Effective mass along ∇z from the ground state's density, in a hexagonal lattice with space group P6₃

In the infinite continuum, H = −∇² + (∇²√ρ)/√ρ has ground state √ρ, where

ρ = 1 + 0.2 C₁ + 0.2 C₂ − 0.35 C₃
C₁ = [sin x − sin y − sin(x − y)] sin z
C₂ = [sin x − sin y − sin(x − y)] cos z
C₃ = [sin(2x − y) − sin(x − 2y) − sin(x + y)] sin z

The coordinates are the phases of the reciprocal basis vectors, in which ∇² = ∂x² + ∂x∂y + ∂y² + 0.5∂z². For small k along ∇z the lowest band is φ|k|². Bound φ = m/m*, which is also a mean-field condensate's superfluid fraction at this density.

Bounds and percentage ranges are rounded outwards (lower limits down, upper ones up). Percentages come from the printed numbers.

For periodic u, the state √ρ exp(iκ(z + u)) has energy κ²J, where J = ⟨ρ|∇(z + u)|²⟩ is a mean over the cell. The best u is exact to order κ², so φ = min J/0.5. Subdividing the cell proves 0.05 ≤ ρ ≤ 1.95, so φ ≥ 0.05. By Cauchy–Schwarz, any conserved current also gives a lower bound. A uniform one gives φ ≥ 1/⟨1/ρ⟩ ≥ 0.77, and straight streamlines (Leggett) the mean of each line's harmonic mean, φ ≥ 0.81. At fixed z, ρ averages to 1, so no u(z) improves on φ ≤ 1.

Any u has a residual r = ∇·ρ∇(z + u), and correcting it would lower J by exactly ⟨r (−∇·ρ∇)⁻¹ r⟩. Replacing ρ there by its extremes puts the minimum between J − R/0.05 and J − R/1.95, where R = ⟨r (−∇²)⁻¹ r⟩. These 22 waves are needed, with −∇²f = tf:

wave | t | mean square
f₁ = [sin x − sin y − sin(x − y)] sin z | 1.5 | 3/4
f₂ = [sin x − sin y − sin(x − y)] cos z | 1.5 | 3/4
f₃ = [sin(2x − y) − sin(x − 2y) − sin(x + y)] cos z | 3.5 | 3/4
f₄ = cos x + cos y + cos(x − y) | 1 | 3/2
f₅ = cos 2z | 2 | 1/2
f₆ = sin 2z | 2 | 1/2
f₇ = cos(2x − y) + cos(x − 2y) + cos(x + y) | 3 | 3/2
f₈ = [cos x + cos y + cos(x − y)] cos 2z | 3 | 3/4
f₉ = [cos x + cos y + cos(x − y)] sin 2z | 3 | 3/4
f₁₀ = cos 2x + cos 2y + cos(2x − 2y) | 4 | 3/2
f₁₁ = [cos(2x − y) + cos(x − 2y) + cos(x + y)] cos 2z | 5 | 3/4
f₁₂ = [cos(2x − y) + cos(x − 2y) + cos(x + y)] sin 2z | 5 | 3/4
f₁₃ = [cos 2x + cos 2y + cos(2x − 2y)] cos 2z | 6 | 3/4
f₁₄ = [cos 2x + cos 2y + cos(2x − 2y)] sin 2z | 6 | 3/4
f₁₅ = cos(3x − y) + cos(2x − 3y) + cos(x + 2y) | 7 | 3/2
f₁₆ = cos(3x − 2y) + cos(2x + y) + cos(x − 3y) | 7 | 3/2
f₁₇ = [cos(3x − y) + cos(2x − 3y) + cos(x + 2y)] cos 2z | 9 | 3/4
f₁₈ = [cos(3x − y) + cos(2x − 3y) + cos(x + 2y)] sin 2z | 9 | 3/4
f₁₉ = [cos(3x − 2y) + cos(2x + y) + cos(x − 3y)] cos 2z | 9 | 3/4
f₂₀ = [cos(3x − 2y) + cos(2x + y) + cos(x − 3y)] sin 2z | 9 | 3/4
f₂₁ = [cos 3x + cos 3y + cos(3x − 3y)] sin 2z | 11 | 3/4
f₂₂ = [cos(4x − 2y) + cos(2x − 4y) + cos(2x + 2y)] sin 2z | 14 | 3/4

∇z·∇C₁ = 0.5 f₂, ∇z·∇C₂ = −0.5 f₁ and ∇z·∇C₃ = 0.5 f₃. So u = 0 has r = −0.1 f₁ + 0.1 f₂ − 0.175 f₃ and R = 0.1²×(3/4)/1.5 + 0.1²×(3/4)/1.5 + 0.175²×(3/4)/3.5 ≈ 0.01656, giving 0.337 ≤ φ ≤ 0.984, which gains nothing from below. Next vary u in f₁, f₂ and f₃.

−∇·(C₁∇f₁) = −(1/4) f₄ − (3/4) f₅ + (3/4) f₇ + (3/4) f₈ − (1/2) f₁₀ − (5/4) f₁₁ + (3/4) f₁₃
−∇·(C₂∇f₁) = (3/4) f₆ − (3/4) f₉ + (5/4) f₁₂ − (3/4) f₁₄
−∇·(C₃∇f₁) = −(5/8) f₁₅ + (5/8) f₁₆ + (7/8) f₁₇ − (7/8) f₁₉
−∇·(C₁∇f₂) = (3/4) f₆ − (3/4) f₉ + (5/4) f₁₂ − (3/4) f₁₄
−∇·(C₂∇f₂) = −(1/4) f₄ + (3/4) f₅ + (3/4) f₇ − (3/4) f₈ − (1/2) f₁₀ + (5/4) f₁₁ − (3/4) f₁₃
−∇·(C₃∇f₂) = −(7/8) f₁₈ + (7/8) f₂₀
−∇·(C₁∇f₃) = −(11/8) f₁₈ + (11/8) f₂₀
−∇·(C₂∇f₃) = −(9/8) f₁₅ + (9/8) f₁₆ − (11/8) f₁₇ + (11/8) f₁₉
−∇·(C₃∇f₃) = (3/4) f₆ − (5/4) f₁₂ + (11/4) f₂₁ − (7/4) f₂₂

With coefficients c₁, c₂ and c₃, J = 0.5 + 0.15 c₁ − 0.15 c₂ + 0.2625 c₃ + 1.125 c₁² + 1.125 c₂² + 2.625 c₃². Near its minimum, u = −0.067 f₁ + 0.067 f₂ − 0.05 f₃ has J ≈ 0.4834 and
r = 0.0005 f₁ − 0.0005 f₂ − 0.0201 f₅ − 0.013125 f₆ + 0.0201 f₈ − 0.0335 f₁₁ + 0.021875 f₁₂ + 0.0201 f₁₃ + 0.00340625 f₁₅ − 0.00340625 f₁₆ − 0.03426875 f₁₇ − 0.03426875 f₁₈ + 0.03426875 f₁₉ + 0.03426875 f₂₀ − 0.048125 f₂₁ + 0.030625 f₂₂.
Then R ≈ 0.00114 (its largest parts being 15% from f₁₁, 14% from f₂₁ and 8.9% from f₈), so 0.921 ≤ φ ≤ 0.966. The best u has the symmetry of ∇z·∇ρ, and all such waves up to a cutoff give:

symmetrized waves in u | J/0.5 ≤ | φ ≥ | φ ≤ | width/(1 − φ) | time
10 with t ≤ 3.5 | 0.967 | 0.929 | 0.966 | 103% | 3 ms
27 with t ≤ 7.5 | 0.966 | 0.939 | 0.966 | 75% | 1 ms
63 with t ≤ 13.5 | 0.9644 | 0.9586 | 0.9643 | 16% | 2 ms
140 with t ≤ 24.5 | 0.96402 | 0.96299 | 0.96400 | 2.8% | 6 ms
311 with t ≤ 41 | 0.96395 | 0.96374 | 0.96395 | 0.58% | 14 ms
471 with t ≤ 54 | 0.963934 | 0.963850 | 0.963932 | 0.23% | 28 ms

So 1.037417 ≤ m*/m ≤ 1.037506. The table's percentages take 1 − φ as 0.036068. Second order in ρ − 1 gives 1 − 0.01656/0.5, which is provably too high, by 8.1% to 8.4% of 1 − φ. Along ∇x, φ lies in [0.9230, 0.9328], so that direction is heavier.

Changing the modulation gives:

ρ | second order | certified φ
1 + 0.1 C₁ + 0.1 C₂ − 0.175 C₃ | 0.9917 | [0.9915, 0.9916]
1 + 0.2 C₂ − 0.35 C₃ | 0.9769 | [0.9751, 0.9753]
1 + 0.2 C₁ − 0.35 C₃ | 0.9769 | [0.9753, 0.9754]
1 + 0.2 C₁ + 0.2 C₂ | 0.9800 | [0.9790, 0.9791]